Ground-state energy in 11 dimensions of matter with the Yukawa repulsion exp(−6r)/r

Identical classical particles lie in 11 dimensions at mean density 1, with the pair energy v(r) = exp(−6r)/r. Bound e₀, the infimum of the energy per particle e over all periodic configurations, with any cell and any number of particles in it.

Bounds are rounded outwards (lower ones down, upper ones up). Gaps come from the printed bounds.

The potential is a mixture of Gaussians, v = ∫ exp(−τr²) dμ with dμ = exp(−9/τ) dτ/√(πτ). Each is positive and has a positive transform, so it contributes at least the larger of 0 and [(π/τ)^(11/2) − 1]/2. So split v at τ = π into the narrow part s and the wide part w, with ŵ(k) = ∫₀^π (π/τ)^(11/2) exp(−π²k²/τ) dμ. Poisson summation gives
e = b + ½ Σ n s(r) + ½ Σ m ŵ(k),
where n is the mean number of partners at distance r, m ≥ 0 is the Bragg intensity at |k| > 0 (1 for each reciprocal vector of a lattice), and transforms use exp(−2πik·x). Both sums are nonnegative, as in Onsager's argument, so e₀ ≥ b = [ŵ(0) − w(0)]/2 ≈ (0.1041612 − 0.0139014)/2, which rounds down to 0.0451299.

The lowest six of 10 crystals, with both sums taken over all shells and their tails bounded:
crystal | first two r (n) | ½ Σ n s | first two k (m) | ½ Σ m ŵ | e, at most
A₁₁⁺⁴ | 1.433 (132), 1.52 (440) | 0.003118 | 1.396 (132), 1.612 (990) | 0.002634 | 0.050882
A₁₁⁺³ | 1.396 (132), 1.612 (990) | 0.003184 | 1.433 (132), 1.52 (440) | 0.002593 | 0.050907
D₁₁⁺ | 1.414 (220), 1.658 (1024) | 0.003364 | 1.414 (220), 1.658 (1024) | 0.002774 | 0.051268
A₁₁⁺⁶ | 1.357 (132), 1.487 (132) | 0.003982 | 1.345 (132), 1.648 (924) | 0.003273 | 0.052385
A₁₁⁺² | 1.345 (132), 1.648 (924) | 0.0040430 | 1.357 (132), 1.487 (132) | 0.0032354 | 0.052409
D₁₁ | 1.328 (220), 1.878 (5302) | 0.0065412 | 1.065 (22), 1.506 (220) | 0.0068090 | 0.058481

The sums can't both be small. For any radial Schwartz function g, Σ n g(r) − Σ m ĝ(k) = ĝ(0) − g(0), so g ≤ s and ĝ ≥ −ŵ give Cohn and Kumar's bound e₀ ≥ b + [ĝ(0) − g(0)]/2. One shell, the same in r and k, satisfies this identity for every cubic in x = πr² times e⁻ˣ if 8x² − 90x + 195 = 0 and n = m = eˣ/((4/11)x − 1). The larger root is x = 8.320, so r = 1.6274 and n = 2028. A cubic can thus gain at most (2028/2)(2.135×10⁻⁶ + 1.827×10⁻⁶), which rounds up to 0.00402. With x = πr² and y = πk², the transform takes x, x², x³ times e⁻ˣ to 5.5 − y, 35.75 − 13y + y², 268.125 − 146.25y + 22.5y² − y³ times e⁻ʸ. So
g = (−0.003084 − (1.563×10⁻⁵)x + 0.0007119x² − (6.485×10⁻⁵)x³) e⁻ˣ has
ĝ = (0.00489255375 + 0.0002452425y − 0.000747225y² + (6.485×10⁻⁵)y³) e⁻ʸ.
Interval arithmetic proves both inequalities for this pair, which gains 0.003988276875: e₀ ≥ 0.0491.

Optimized polynomials, verified in the same way. Gaps are relative to the correlation energy, 0.01131, by which the upper bound undercuts the 0.06219 of uncorrelated particles. The shells (uncertified) are the first with a weight over 0.001 in the relaxed optimum, the cheapest n, m ≥ 0 that obey Poisson's formula to that degree. No configuration need have them.
degree | r (n) | k (m) | lower bound | gap | seconds
3 | 1.627 (2028) | 1.627 (2028) | 0.04914 | 15% | 0.06
7 | 1.567 (1186), 2.191 (3.42×10⁴) | 1.567 (1186), 2.191 (3.42×10⁴) | 0.04987 | 8.9% | 0.09
11 | 1.552 (1038), 2.12 (2.03×10⁴) | 1.552 (1038), 2.12 (2.03×10⁴) | 0.050041 | 7.4% | 0.1
19 | 1.547 (991), 2.093 (1.65×10⁴) | 1.547 (991), 2.093 (1.65×10⁴) | 0.050096 | 6.9% | 0.2
31 | 1.547 (986), 2.089 (1.60×10⁴) | 1.547 (986), 2.089 (1.60×10⁴) | 0.050101 | 6.9% | 0.2
So 0.050101 ≤ e₀ ≤ 0.050882.

On the A₁₁⁺⁴ crystal, the slack n (s − g)/2 or m (ŵ + ĝ)/2 of the last g is shared as 20.9% at r = 1.433, 1.8% at r = 1.52, 16.1% at r = 1.755, 44.5% at k = 1.396, 8.7% at k = 1.612, 3.7% at k = 1.974 and 4.3% farther out.